A moment bootstrap for the Kondo–Hubbard model on the stub chain at n = 8/9

Spin-½ electrons move on an infinite one-dimensional lattice with sites A, B and C in each cell. Each site i also has a localized spin ½, labelled i′. Each cell's bonds, with the far end's cell offset in brackets, are of two types:
  α (backbone): A–B, B–A(1)
  β (stubs): A–C
Coordination numbers are 3 for A, 2 for B, and 1 for C.

  H = −Σ_bonds t T_ij + Σ_sites [U d_i + J_K S_i·S_i′],

with T_ij = Σ_σ (c†_iσ c_jσ + h.c.), n_i = n_i↑ + n_i↓, d_i = n_i↑ n_i↓ and S_i the spin at i. Here t = 1, U = 4 and J_K = 2. There are n = 8/9 electrons per site, or 8/3 per cell, and e is the ground-state energy per site. Which families of operators raise the lower bound on e most?

Bounds on e are rounded outwards (lower ones down, upper ones up). Gaps and percentages come from the rounded bounds.

For any operators O_a, the matrix ⟨O_a† O_b⟩ is positive semidefinite. The expectation values (moments) of a ground state averaged over the symmetries of H obey this. So the least energy of all symmetric moments that do, and that have the given density, is a lower bound, which a sum of squares certifies. Sites are named by position, so B1 is site B of cell 1. The equations of motion
  [c↑(A1), H] = −[c↑(B0) + c↑(B1) + c↑(C1)] + 4 n↓(A1) c↑(A1) + (S(A1′)·σ c(A1))↑,
  [c↑(B0), H] = −[c↑(A0) + c↑(A1)] + 4 n↓(B0) c↑(B0) + (S(B0′)·σ c(B0))↑,
  [c↑(C0), H] = −c↑(A0) + 4 n↓(C0) c↑(C0) + (S(C0′)·σ c(C0))↑
suggest which O to try, with σ the Pauli matrices.

Positive density matrices on single bonds, kept throughout, give e ≥ −1.85987. At that optimum the amplitudes g = ⟨c†_i↑ c_j↑⟩ around the unprimed orbital of site A have Σg² = 2 × 0.268² + 0.211² ≈ 0.188, within Pauli's limit ⟨n↑⟩(1 − ⟨n↑⟩) = 0.456 × 0.544 ≈ 0.248. Operators are taken from windows: those of radius 0 to 3, counted in bonds, around the site C0 hold 1, 2, 4 and 6 sites. Taking as O every c_i and c†_i in the largest window gains nothing at this precision. That optimum has Σg² = 2 × 0.268² + 0.211² ≈ 0.188. The orbital is empty, spin up, spin down or doubly occupied with probabilities 0.165, 0.379, 0.379 and 0.077, for which Cauchy–Schwarz allows 0.379(√0.165 + √0.077)² ≈ 0.177, so no state has these moments. Adding b_iσ = (2n_i,−σ − 1)c_iσ and S_i′ c_i gives −1.71067. With windows of radius 0, 1, 2 and 3 this bound is −1.85987, −1.85987, −1.73554 and −1.71067.

Upper bounds come from trial states. Uncorrelated sites, filled at random so as to minimize just the on-site terms, have energy −4/3. A Fermi sea among frozen local spins in a tripled cell (a net spin of 0.06 per site, densities that differ by up to 0.39 on equivalent sites) gives e ≤ −0.90232. Matrix-product states of bond dimension 16, 40 and 100 give e ≤ −1.61185, −1.61731 and −1.61765. A gap is the distance from a lower bound to −1.61765, relative to the energy −4/3 + 1.61765 ≈ 0.28432 gained over the uncorrelated sites.

Each round now tries every remaining family and keeps the best. One-site operators fill the window of radius 3, and the others that of radius 2, which has 3 bonds. Here a pair i, j is a bond; a triple i, j, k is any three connected sites; l is two bonds from i; ñ_i = n_i − 1. Adjoints and all spin components are included, and an index may be primed. A ground state also has ⟨[H, O]⟩ = 0, which is tried for number-conserving O of low degree whose equation needs no new moments. Each entry is the rise of the rounded lower bound, in percent of the distance 0.09302 from −1.71067 to the upper bound, and 0 stands for anything under 0.05.
family | new moments at first | round 1 | round 2 | round 3 | round 4 | round 5 | round 6
{n_i, n_i², S_i S_i′, S_i, c†_i c_j} | 120 | 0 | 0 | 0.4 | 1.0 | 0.9 | 1.1
{c_i c_i, c_i c_j} | 16 | 0 | 0 | 0 | 0 | 0.1 | 0.1
ñ_i c_j | 44 | 2.0 | 1.4 | 1.2 | 1.0 | 6.3 | kept
S_i c_j | 131 | 34.9 | kept | kept | kept | kept | kept
c†_i c_j c_j | 43 | 6.6 | 2.3 | 1.4 | 2.2 | kept | kept
S_i b_j | 131 | 24.4 | 13.8 | kept | kept | kept | kept
ñ_i b_j | 44 | 1.4 | 0.3 | 1.3 | 1.2 | 2.5 | 1.9
c†_i c_j c_k | 173 | 0 | 1.7 | 1.3 | 2.2 | 2.8 | 3.0
S_i S_l | 44 | 0 | 0 | 0 | 0 | 0 | 0
⟨[H, O]⟩ = 0 | 0 | 5.2 | 7.9 | 4.9 | kept | kept | kept
Once c†_i c_j c_j is in, the gain from ñ_i c_j grows from 1.0% to 6.3%.

In the ladder each row adds to those above it. The last columns are some uncertified means at one optimum. Sums and limits use their unrounded values.
added | moments | largest matrix | seconds for this solve alone | lower bound | gap | d_i on A | S_i·S_i′ on B | S_i·S_i′ on C | T_ij on α | T_ij on β | Σg² | its Cauchy–Schwarz limit
bonds only | 107 | 10 | <0.1 | −1.85987 | 85% | 0.077 | −0.512 | −0.590 | 1.071 | 0.845 | 0.188 | 0.177
c_i | 113 | 10 | <0.1 | −1.85987 | 85% | 0.077 | −0.512 | −0.590 | 1.071 | 0.845 | 0.188 | 0.177
{b_i, S_i′ c_i} | 158 | 18 | <0.1 | −1.71067 | 33% | 0.026 | −0.573 | −0.691 | 0.636 | 0.499 | 0.066 | 0.137
S_i c_j | 289 | 30 | 0.1 | −1.67825 | 21% | 0.027 | −0.569 | −0.692 | 0.621 | 0.464 | 0.062 | 0.140
S_i b_j | 426 | 42 | 0.3 | −1.66538 | 17% | 0.029 | −0.579 | −0.699 | 0.594 | 0.440 | 0.056 | 0.145
⟨[H, O]⟩ = 0 | 426 | 42 | 0.3 | −1.66081 | 15% | 0.026 | −0.579 | −0.709 | 0.558 | 0.400 | 0.049 | 0.136
c†_i c_j c_j | 483 | 48 | 0.3 | −1.65874 | 14% | 0.026 | −0.582 | −0.709 | 0.552 | 0.399 | 0.048 | 0.137
ñ_i c_j | 546 | 54 | 0.4 | −1.65284 | 12% | 0.026 | −0.586 | −0.710 | 0.543 | 0.398 | 0.047 | 0.138
c†_i c_j c_k | 723 | 72 | 1 | −1.65004 | 11% | 0.026 | −0.590 | −0.711 | 0.534 | 0.396 | 0.045 | 0.139
all the others at once | 986 | 78 | 2 | −1.64793 | 11% | 0.026 | −0.593 | −0.712 | 0.526 | 0.395 | 0.044 | 0.139

From the bound −1.65004 after round 6, leaving out {b_i, S_i′ c_i} costs 0.05670; c_i costs 0.03636; S_i c_j costs 0.02006; ⟨[H, O]⟩ = 0 costs 0.00880; c†_i c_j c_j costs 0.00646; ñ_i c_j costs 0.00614; S_i b_j costs 0.00464; c†_i c_j c_k costs 0.00280.

The gap 0.03028 of the best bound splits among the terms of H by the difference of their uncertified means:
term | coefficient per site | mean in the bound | in the best trial state | part of the gap
S_i·S_i′ on A | 2/3 | −0.54015 | −0.54752 | −0.005
d_i on A | 4/3 | 0.02598 | 0.02473 | −0.002
S_i·S_i′ on B | 2/3 | −0.59300 | −0.60633 | −0.009
d_i on B | 4/3 | 0.01373 | 0.01522 | 0.002
S_i·S_i′ on C | 2/3 | −0.71203 | −0.70577 | 0.004
d_i on C | 4/3 | 0.00878 | 0.00895 | 0.0002
T_ij on α bonds | −2/3 | 0.52604 | 0.46075 | 0.044
T_ij on β bonds | −1/3 | 0.39527 | 0.40784 | −0.004

Result: −1.64793 ≤ e ≤ −1.61765, a gap of 11%.